A particle in a floor plan of 16 rectangles

· · A · · ·
· · B · · ·
· C D E F G
H I J K L M
N O · · · ·
· P · · · ·

The columns are 3, 1, 1, 2, 3 and 1 wide, and the rows, from the top, 2, 1, 4, 1, 1 and 3 high. Bound the lowest eigenvalue λ of the continuum −∇² in the lettered region, with ψ = 0 on its walls. How much does λ rise when one rectangle is removed?

Bounds, including those on each rise, are rounded outwards (lower ones down, upper ones up). Gaps and rises come from the printed bounds.

Enlarging the region lowers λ, so the enclosing 11×12 box gives λ ≥ π²(1/121 + 1/144) ≥ 0.1501. Rounding it into a disc of the same area 53 also lowers it (Faber–Krahn), so λ ≥ 2.4048²π/53 ≥ 0.3427. Along a wall-to-wall chord of length ℓ, the kinetic energy is at least π²/ℓ² per unit probability. Summed over the axis-parallel chords through a point, 1/ℓ² is 1/121 + 1/81 = 202/9801 in I; 1/121 + 1/64 = 185/7744 in J; 1/81 + 1/64 = 145/5184 in C; 1/64 + 1/64 = 1/32 in D; 1/121 + 1/25 = 146/3025 in K, L and M; 1/64 + 1/25 = 89/1600 in E, F and G; and no less in A, B, H, N, O and P. So λ ≥ 202π²/9801 ≥ 0.2034.

The inscribed 8×5 rectangle CDEFGIJKLM gives λ ≤ 89π²/1600 ≤ 0.5490.

Hersch's method gives each shared edge its own number p, and adds p∫ψ² over that edge to the energy on one side and −p∫ψ² on the other, which changes nothing in total. Each rectangle then separates into intervals with these Robin coefficients at their ends (∞ at walls), and λ is at least the lowest rectangle's level. The table gives each interval's two coefficients and its ground state, with rounded constants and coordinates measured within the rectangle, and adds up the exact levels, each rounded down.

rectangle | x ends: ground state | y ends: ground state | level ≥
A | (∞, ∞): sin(πx) | (−3.053, ∞): sinh(3.05(2−y)) | 9.8696 − 9.3207 = 0.5489
B | (∞, ∞): sin(πx) | (−3.053, 3.053): exp(−3.053y) | 9.8696 − 9.3209 = 0.5487
C | (∞, −0.931): sin(0.452x) | (0.557, ∞): sin(0.583(4−y)) | 0.2041 + 0.3402 = 0.5443
D | (0.931, −0.352): sin(0.458x + 0.46) | (0.766, 3.053): sin(0.577(4−y) + 0.19) | 0.2101 + 0.3332 = 0.5433
E | (0.352, 0.011): cos(0.385x − 0.74) | (0.869, ∞): sin(0.629(4−y)) | 0.1480 + 0.3953 = 0.5433
F | (−0.011, 0.95): sin(0.386(3−x) + 0.39) | (0.864, ∞): sin(0.628(4−y)) | 0.1486 + 0.3946 = 0.5432
G | (−0.95, ∞): sin(0.385(1−x)) | (0.865, ∞): sin(0.628(4−y)) | 0.1485 + 0.3948 = 0.5433
H | (∞, −1.71): sinh(1.71x) | (0.559, ∞): sin(1.86(1−y)) | −2.9237 + 3.4685 = 0.5448
I | (1.71, −0.44): sin(0.601x + 0.34) | (1.85, −0.557): sin(0.428y + 0.23) | 0.3609 + 0.1827 = 0.5436
J | (0.44, −0.394): sinh(0.354x + 1.1) | (∞, −0.766): sin(0.819y) | −0.1255 + 0.6700 = 0.5445
K | (0.394, 0.014): cos(0.404x − 0.77) | (∞, −0.869): sin(0.619y) | 0.1630 + 0.3828 = 0.5458
L | (−0.014, 0.949): sin(0.383(3−x) + 0.38) | (∞, −0.864): sin(0.630y) | 0.1470 + 0.3970 = 0.5440
M | (−0.949, ∞): sin(0.389(1−x)) | (∞, −0.865): sin(0.628y) | 0.1514 + 0.3942 = 0.5456
N | (∞, −0.83): sinh(0.818x) | (∞, −0.559): sin(1.10y) | −0.6689 + 1.2121 = 0.5432
O | (0.83, ∞): sin(1.97(1−x)) | (3.053, −1.85): sinh(1.83y + 0.69) | 3.8793 − 3.3344 = 0.5449
P | (∞, ∞): sin(πx) | (∞, −3.053): sinh(3.05y) | 9.8696 − 9.3209 = 0.5487

Hence λ ≥ 0.5432, set by F and N. Subdividing tightens this. Each row below uses the optimal p on its grid for the lower bound, and Rayleigh–Ritz with piecewise biquadratic functions for the upper one. Graded parts grow as 1:3:5:… from both ends.

parts per side | numbers p | functions | lower | upper | gap/upper | time
1 | 20 | 41 | 0.5434 | 0.5507 | 1.3% | 10 ms
2 equal | 104 | 209 | 0.5443 | 0.5475 | 0.58% | 30 ms
4 equal | 464 | 929 | 0.5451 | 0.5465 | 0.26% | 60 ms
8 equal | 1952 | 3905 | 0.54565 | 0.54625 | 0.11% | 0.2 s
8 graded | 1952 | 3905 | 0.54593 | 0.54619 | 0.048% | 0.2 s
16 graded | 8000 | 16001 | 0.546088 | 0.546159 | 0.013% | 0.9 s

The certificate's 0.5432 closes 99% of the gap between Faber–Krahn's 0.3427 and the upper bound 0.546159.

Removing a rectangle can only raise λ. The same method encloses the new level, here for seven of the rectangles, favouring the well-occupied ones, beside the (uncertified) probability that each held before. Rises are measured from [0.546088, 0.546159].

removed | probability | lower | upper | rise
C | 1.3% | 0.5953 | 0.5955 | 8.9% to 9.1%
D, which cuts off AB | 7.9% | 0.6683 | 0.6684 | 22% to 23%
E | 39% | 1.009 | 1.010 | 84% to 85%
F | 46% | 0.9911 | 0.9919 | 81% to 82%
J | 0.4% | 0.5801 | 0.5808 | 6.2% to 6.4%
L | 2.3% | 0.6700 | 0.6712 | 22% to 23%
M | <0.1% | 0.5549 | 0.5553 | 1.6% to 1.7%